The spinless Salpeter equation for a particle of mass 2 in a spiked oscillator

In the continuum in three dimensions (ħ = c = 1), H = √(p² + 4) + V(r), with V = r² + 1/√r. Bound the lowest level E for ℓ = 0, 1 and 2. Gaps are relative to the kinetic energy, without the rest mass.

Bounds are rounded outwards (lower ones down, upper ones up). Gaps and other percentages come from the printed numbers.

Two local substitutes for the root give lower bounds. One is Herbst's inequality, which in the sector ℓ is |p| ≥ C/r with C = 2Γ(ℓ/2 + 1)²/Γ(ℓ/2 + ½)². It's applied after √(p² + 4) ≥ s|p| + 2√(1 − s²) for any s in [0, 1]. The other uses that the square root is operator monotone: for any φ(r), 4 + p² ≥ M = 4 + φ′ + (2ℓ + 2)φ/r − φ², so H ≥ V + √M if M ≥ 0. From above, the root lies below each tangent (4 + p² + μ²)/(2μ), which gives a Schrödinger operator, and Ritz's method can take it exactly in momentum space. All bounds are proved in interval arithmetic. Brackets show the gap to the best bound on the other side.

For ℓ = 0, where the kinetic energy is about 0.591 (uncertified):
- With C = 2/π and s = 0.42, V + 0.42C/r ≥ 2.0672, with its minimum at r ≈ 0.70, and the mass adds about 1.8150, so E ≥ 3.882 (115%).
- φ = 8r/(4 + r²) gives M = 4 + 24/(4 + r²) − 80r²/(4 + r²)² and E ≥ 4.351 (36%), tightest at r ≈ 0.90.
- φ = 17r/(4 + r²) − 1.99r/√(0.25 + r²) gives M = 4 − 5.97/√(0.25 + r²) − 3.9601r²/(0.25 + r²) + 51/(4 + r²) + 1.99r²/(0.25 + r²)^(3/2) + 67.66r²/((4 + r²)√(0.25 + r²)) − 323r²/(4 + r²)² and E ≥ 4.509 (9.3%), tightest at r ≈ 0.41 and 0.98.
- The best φ solves a Klein–Gordon problem: a validated node count shows 4 + p² ≥ max(4.546 − V, 0)², so E ≥ 4.546 (3.0%).
- The nonrelativistic tangent μ = 2 adds 2 to the level of p²/4 + V, at most 2.6789, so E ≤ 4.679 (23%).
- The tangent μ = 2.6 adds about 2.0692 to the level of p²/5.2 + V, at most 2.5272, so E ≤ 4.597 (8.6%).
- The radial function e^(−1.9r) has ⟨V⟩ ≈ 2.1267 and ⟨p²⟩ = 3.61, so Jensen's inequality would put its kinetic term below 2.7587. Its momentum density, ∝ p²/(p² + 3.61)⁴, gives about 2.6587, so E ≤ 4.786 (41%).
- Polynomials of 4, 6 and 8 terms times e^(−6r) give E ≤ 4.60103, 4.56390 and 4.56382 (1.7 s).
So 4.546 ≤ E ≤ 4.56382, a gap of 3.0%. The last Ritz step gained 0.45% of that.

For ℓ = 1, where the kinetic energy is about 1.06 (uncertified):
- With C = π/2 and s = 0.66, V + 0.66C/r ≥ 3.015, with its minimum at r ≈ 0.91, and the mass adds about 1.503, so E ≥ 4.51 (66%).
- φ = 10r/(4 + r²) gives M = 4 + 50/(4 + r²) − 120r²/(4 + r²)² and E ≥ 5.03 (17%), tightest at r ≈ 1.0.
- φ = 11.8r/(4 + r²) − 3.2r e^(−2r) gives M = 4 + 59/(4 + r²) − 162.84r²/(4 + r²)² − 16e^(−2r) + 6.4r e^(−2r) + 75.52r²e^(−2r)/(4 + r²) − 10.24r²e^(−4r) and E ≥ 5.137 (6.7%), tightest at r ≈ 1.0.
- The best φ gives E ≥ 5.190 (1.7%).
- The nonrelativistic tangent μ = 2 adds 2 to the level of p²/4 + V, at most 3.4991, so E ≤ 5.500 (29%).
- The tangent μ = 3.1 adds about 2.1952 to the level of p²/6.2 + V, at most 3.0587, so E ≤ 5.254 (6.0%).
- The radial function r e^(−2.5r) has ⟨V⟩ ≈ 2.2837 and ⟨p²⟩ = 6.25, so Jensen's inequality would put its kinetic term below 3.2016. Its momentum density, ∝ p⁴/(p² + 6.25)⁶, gives about 3.0891, so E ≤ 5.373 (17%).
- Polynomials of 4, 6 and 8 terms times r e^(−5r) give E ≤ 5.21230, 5.20783 and 5.20757 (1.6 s).
So 5.190 ≤ E ≤ 5.20757, a gap of 1.7%. The last Ritz step gained 1.5% of that.

For ℓ = 2, where the kinetic energy is about 1.51 (uncertified):
- With C = 8/π and s = 0.77, V + 0.77C/r ≥ 3.944, with its minimum at r ≈ 1.1, and the mass adds about 1.276, so E ≥ 5.22 (44%).
- φ = 12r/(4 + r²) gives M = 4 + 84/(4 + r²) − 168r²/(4 + r²)² and E ≥ 5.70 (12%), tightest at r ≈ 1.2.
- φ = 13.6r/(4 + r²) − 3.3r e^(−2r) gives M = 4 + 95.2/(4 + r²) − 212.16r²/(4 + r²)² − 23.1e^(−2r) + 6.6r e^(−2r) + 89.76r²e^(−2r)/(4 + r²) − 10.89r²e^(−4r) and E ≥ 5.791 (5.8%), tightest at r ≈ 1.2.
- The best φ gives E ≥ 5.862 (1.1%).
- The nonrelativistic tangent μ = 2 adds 2 to the level of p²/4 + V, at most 4.4041, so E ≤ 6.405 (36%).
- The tangent μ = 3.5 adds about 2.3214 to the level of p²/7 + V, at most 3.6118, so E ≤ 5.934 (4.8%).
- The radial function r² e^(−3.1r) has ⟨V⟩ ≈ 2.45241 and ⟨p²⟩ = 9.61, so Jensen's inequality would put its kinetic term below 3.6892. Its momentum density, ∝ p⁶/(p² + 9.61)⁸, gives about 3.56461, so E ≤ 6.018 (10%).
- Polynomials of 4, 6 and 8 terms times r² e^(−6r) give E ≤ 5.87959, 5.87842 and 5.87835 (2.0 s).
So 5.862 ≤ E ≤ 5.87835, a gap of 1.1%. The last Ritz step gained 0.43% of that.

The step from ℓ = 0 to ℓ = 1 is therefore between 0.626 and 0.662.